Making a bootstrap see the offset charge of a loop of three Josephson junctions

Superconducting islands 1 and 2 and the ground, 0, are joined by the junctions 1–0 (area 0.5, two pairs at a time), 1–2 (flux phase π) and 2–0 (area 0.5). A junction of the default area, 1, has capacitance C and Josephson energy 0.5, in units of e²/2C. A further capacitance 0.5C joins 1–0. H = 4(n − g)ᵀc⁻¹(n − g) + V, where c is the capacitance matrix in units of C, nⱼ = −i ∂/∂φⱼ counts Cooper pairs, with no cut-off, the offset charges are g = (0.2, 0.5), and
  V = −0.25 cos φ₂ − 0.25 cos 2φ₁ + 0.5 cos(φ₁ − φ₂).
Bound the ground energy E₀.

Bounds, including those on the charging energy, ε and the shift, are rounded outwards (lower ones down, upper ones up). Gaps and percentages come from the printed numbers.

Here c = [2, −1; −1, 1.5], so the charging energy at g = 0 is 3n₁² + 4n₁n₂ + 4n₂². With the offsets it is 3n₁² + 4n₁n₂ + 4n₂² − 3.2n₁ − 4.8n₂ + 1.52. With uⱼ = exp(iφⱼ), n − g has the same commutators as n, so squares alone can't prove more than the ground energy at g = 0. But charges are integers, which makes each of these products P nonnegative:
  n₁(n₁ − 1), n₂(n₂ − 1), (n₁ + n₂)(n₁ + n₂ − 1), (n₁ − n₂)(n₁ − n₂ + 1)

Subtracting
  0.2n₁(n₁ − 1) + 1.9n₂(n₂ − 1) + (n₁ + n₂)(n₁ + n₂ − 1)
leaves the charging energy 1.8n₁² + 2n₁n₂ + 1.1n₂² − 2n₁ − 1.9n₂ + 1.52, which is at least 0.6786 for all real n. Its offset can only raise the energy, so E₀ ≥ 0.6786 + min ε, where ε is the local energy of any exp F under 1.8n₁² + 2n₁n₂ + 1.1n₂² + V. Take
  F = 0.21 cos φ₂ + 0.04 cos 2φ₁ − 0.39 cos(φ₁ − φ₂)
  ∂₁F = −0.08 sin 2φ₁ + 0.39 sin(φ₁ − φ₂)
  ∂₂F = −0.21 sin φ₂ − 0.39 sin(φ₁ − φ₂)
  ε = −0.09846 + 0.00819 cos φ₁ − 0.019 cos φ₂ + 0.038 cos 2φ₁ + 0.02496 cos(φ₁ + φ₂) + 0.149 cos(φ₁ − φ₂) + 0.024255 cos 2φ₂ + 0.0168 cos(2φ₁ + φ₂) − 0.0168 cos(2φ₁ − φ₂) − 0.00819 cos(φ₁ − 2φ₂) + 0.00576 cos 4φ₁ − 0.02496 cos(3φ₁ − φ₂) + 0.068445 cos(2φ₁ − 2φ₂)
A sum of squares proves ε ≥ −0.27, so E₀ ≥ 0.4086. On the charge states (−1, 1), (−1, 2), (0, 0), (0, 1), (1, 0),
  H = [2.92, −0.125, 0.25, 0, 0; −0.125, 6.12, 0, 0.25, 0; 0.25, 0, 1.52, −0.125, 0; 0, 0.25, −0.125, 0.72, 0.25; 0, 0, 0, 0.25, 1.32],
and the vector (−0.02, −0.05, 0.14, 1, −0.35) gives E₀ ≤ 0.6038.

Level L imposes ⟨O†O⟩ ≥ 0 on products of up to L of V's exponentials, or up to L − 1 and one charge, and ⟨O†PO⟩ ≥ 0 on products of up to L − 1. The duals are checked exactly. The gap is the distance to the best upper bound, relative to the shift E₀(g) − E₀(0) ≈ 0.648.

L | free moments | lower bound without P | with P | gap | seconds
1 | 23 | −0.12 | 0.41 | 0.29 | 0.04
2 | 138 | −0.0520 | 0.5950 | 0.0023 | 0.7

A trial state with all |nⱼ| ≤ 15 gives E₀ ≤ 0.5965. At g = 0, the last bound without P and a similar trial state put E₀(0) in [−0.0520, −0.0516], so the shift lies in [0.6466, 0.6485].

kept at level 2 (selected cases) | lower bound | part of the full gain
no P | −0.0520 | 0%
only ⟨P⟩ ≥ 0 | 0.5270 | 89.5%
only single islands' P | 0.4418 | 76.3%
only P = n₁(n₁ − 1) | 0.0246 | 11.8%
only P = n₂(n₂ − 1) | 0.4399 | 76.0%
only P = (n₁ + n₂)(n₁ + n₂ − 1) | 0.1861 | 36.8%
everything | 0.5950 | 100%

The last optimum without P has ⟨n⟩ = g, and its least ⟨P⟩ is ⟨n₂(n₂ − 1)⟩ = −0.23, which no integer charge allows.

As the first offset varies:

g₁ | E₀, from level 2 and a trial state
0 | [0.7958, 0.8021]
0.1 | [0.7068, 0.7092]
0.3 | [0.52203, 0.52297]
0.4 | [0.48617, 0.48691]